Spin-polarized electrons in the n = 1 Landau level at ν = 4/5 with Rytova–Keldysh repulsion: bounds in the thermodynamic limit

Spin-polarized electrons are restricted to the n = 1 Landau level of the infinite plane, at filling ν = 4/5. In units of the magnetic length ℓ and e²/ℓ, the potential's Fourier transform is 2πf(q)/q with f = 1/(1 + 5 q), the level's form factor is F(q) exp(−q²/4) with F = 1 − (1/2) q², and a uniform background cancels the q = 0 term. Bound e, the least energy per particle of a translation-invariant state.

Bounds are rounded outwards (lower ones down, upper ones up). Gaps come from the printed numbers.

A full level has the exchange energy −X, with X = ½∫ f F² exp(−q²/2) dq ≈ 0.149325 (rounded up), and uniform Hartree–Fock has e₀ = −νX ≈ −0.11946. Fourier components b_G of the local filling add Σ b_G² U(G)/(2ν), where U is the direct minus the exchange potential. These periodic states (the crystals are triangular), averaged over translations, bound e from above. Each shows its first shells with |b_G| > 0.002, with U at the unrounded G, and r collects the other shells and the rounding.
Stripes of wave number 1, G ≈ 1.00, 2.00, 3.00: e₀ + (5/8)·[2·0.187²·(−0.243) + 2·0.151²·(−0.236) + 2·0.101²·(−0.212) + r] ≤ −0.140, with r ≈ −0.002.
Hole crystal, G ≈ 1.20, 2.09, 2.41: e₀ + (5/8)·[6·0.139²·(−0.257) + 6·0.067²·(−0.234) + 6·0.047²·(−0.227) + r] ≤ −0.14440, with r ≈ −0.0008.
Two-hole bubbles, G ≈ 0.85, 1.48, 1.70: e₀ + (5/8)·[6·0.137²·(−0.212) + 6·0.053²·(−0.253) + 6·0.027²·(−0.245) + r] ≤ −0.141, with r ≈ −0.0054.
Three-hole bubbles, G ≈ 0.70, 1.20, 1.39: e₀ + (5/8)·[6·0.136²·(−0.136) + 6·0.050²·(−0.257) + 6·0.023²·(−0.256) + r] ≤ −0.135, with r ≈ −0.006.

The pair projector on relative angular momentum m has the Fourier transform 4π L_m(q²) exp(−q²/2), with Laguerre's L_m. A positive-definite interaction costs at least its Hartree energy less its self-energy, which for that projector is ν − (−1)^m per particle. Pairs with even m don't occur, so their energies can be changed freely, and the others can be lowered. So add any pair energies w_m with w_m ≤ 0 for odd m and P(q) = f F² + 2q Σ w_m L_m(q²) ≥ 0 for q ≥ 0. As hole pairs can't be negative, the number of pairs per particle at each odd m is also at least 2(2ν − 1)/ν = 3/2. Then e ≥ −X − (1/5) Σ_even w_m + (3/10) Σ_odd w_m.
With w₀, …, w₄ = −0.0162, −0.006, −0.0097, −0.0029, 0.0001, Σ w_m L_m(x) = −0.0347 + 0.0337 x − 0.0178 x²/2! + 0.0025 x³/3! + 0.0001 x⁴/4!, at x = q². An exact root count shows P ≥ 0, with local minima of 0.00017 at q ≈ 1.33 and 0.0019 at q ≈ 2.75. So e ≥ −0.149325 + (−1/5)·(−0.0258) + (3/10)·(−0.0089) ≥ −0.14684.
With w₀, …, w₆ = −0.0289, −0.0137, −0.0154, −0.0065, −0.0022, −0.0007, 0.0001, Σ w_m L_m(x) = −0.0673 + 0.0757 x − 0.0536 x²/2! + 0.0203 x³/3! − 0.0042 x⁴/4! + 0.0001 x⁵/5! + 0.0001 x⁶/6!, at x = q². An exact root count shows P ≥ 0, with local minima of 0.00015 at q ≈ 1.24 and 0.0021 at q ≈ 2.36. So e ≥ −0.149325 + (−1/5)·(−0.0464) + (3/10)·(−0.0209) ≥ −0.14632.

The table gives the best such bound, with w_m to six places, as more m are used, so its rows are separate certificates that can beat the more coarsely rounded working above. It also describes the dual optimum (uncertified): the rings where P = 0, which carry all its structure factor, and its pairs per particle in each channel, which would be 8/5 without correlations.
m ≤ | e ≥ | gap | first rings, q | pairs, m = 1, 3, … | time
0 | −0.14933 | 20% | – | – | 40 ms
2 | −0.14933 | 20% | – | – | 0.1 s
4 | −0.14678 | 9.5% | 1.32, 2.75 | 1.50, 1.50 | 0.2 s
6 | −0.14621 | 7.3% | 1.24, 2.38, 3.71 | 1.50, 1.50, 1.50 | 0.4 s
8 | −0.14610 | 6.8% | 1.22, 2.27, 3.38 | 1.50, 1.50, 1.50, 1.50 | 0.4 s
12 | −0.14610 | 6.8% | 1.22, 2.26, 3.37 | 1.50, 1.50, 1.50, 1.51 | 0.4 s
20 | −0.14607 | 6.7% | 1.21, 2.17, 2.67 | 1.50, 1.50, 1.50, 1.60 | 0.6 s
32 | −0.14606 | 6.7% | 1.20, 2.05, 2.41 | 1.50, 1.50, 1.50, 1.62 | 1 s
So −0.14606 ≤ e ≤ −0.14440, with the lower bound from the row m ≤ 32, whose own certificate isn't printed. Gaps are shares of e₀ − (−0.14440) = 0.02494, and include the trial state's error.

Other fillings, with m ≤ 20:
ν | e ≥ | e ≤ | best state tried
1/6 | −0.13288 | −0.12745 | electron crystal
1/4 | −0.13944 | −0.13121 | electron crystal
1/3 | −0.14167 | −0.13208 | electron crystal
2/5 | −0.14286 | −0.13356 | two-electron bubbles
1/2 | −0.14446 | −0.13549 | two-electron bubbles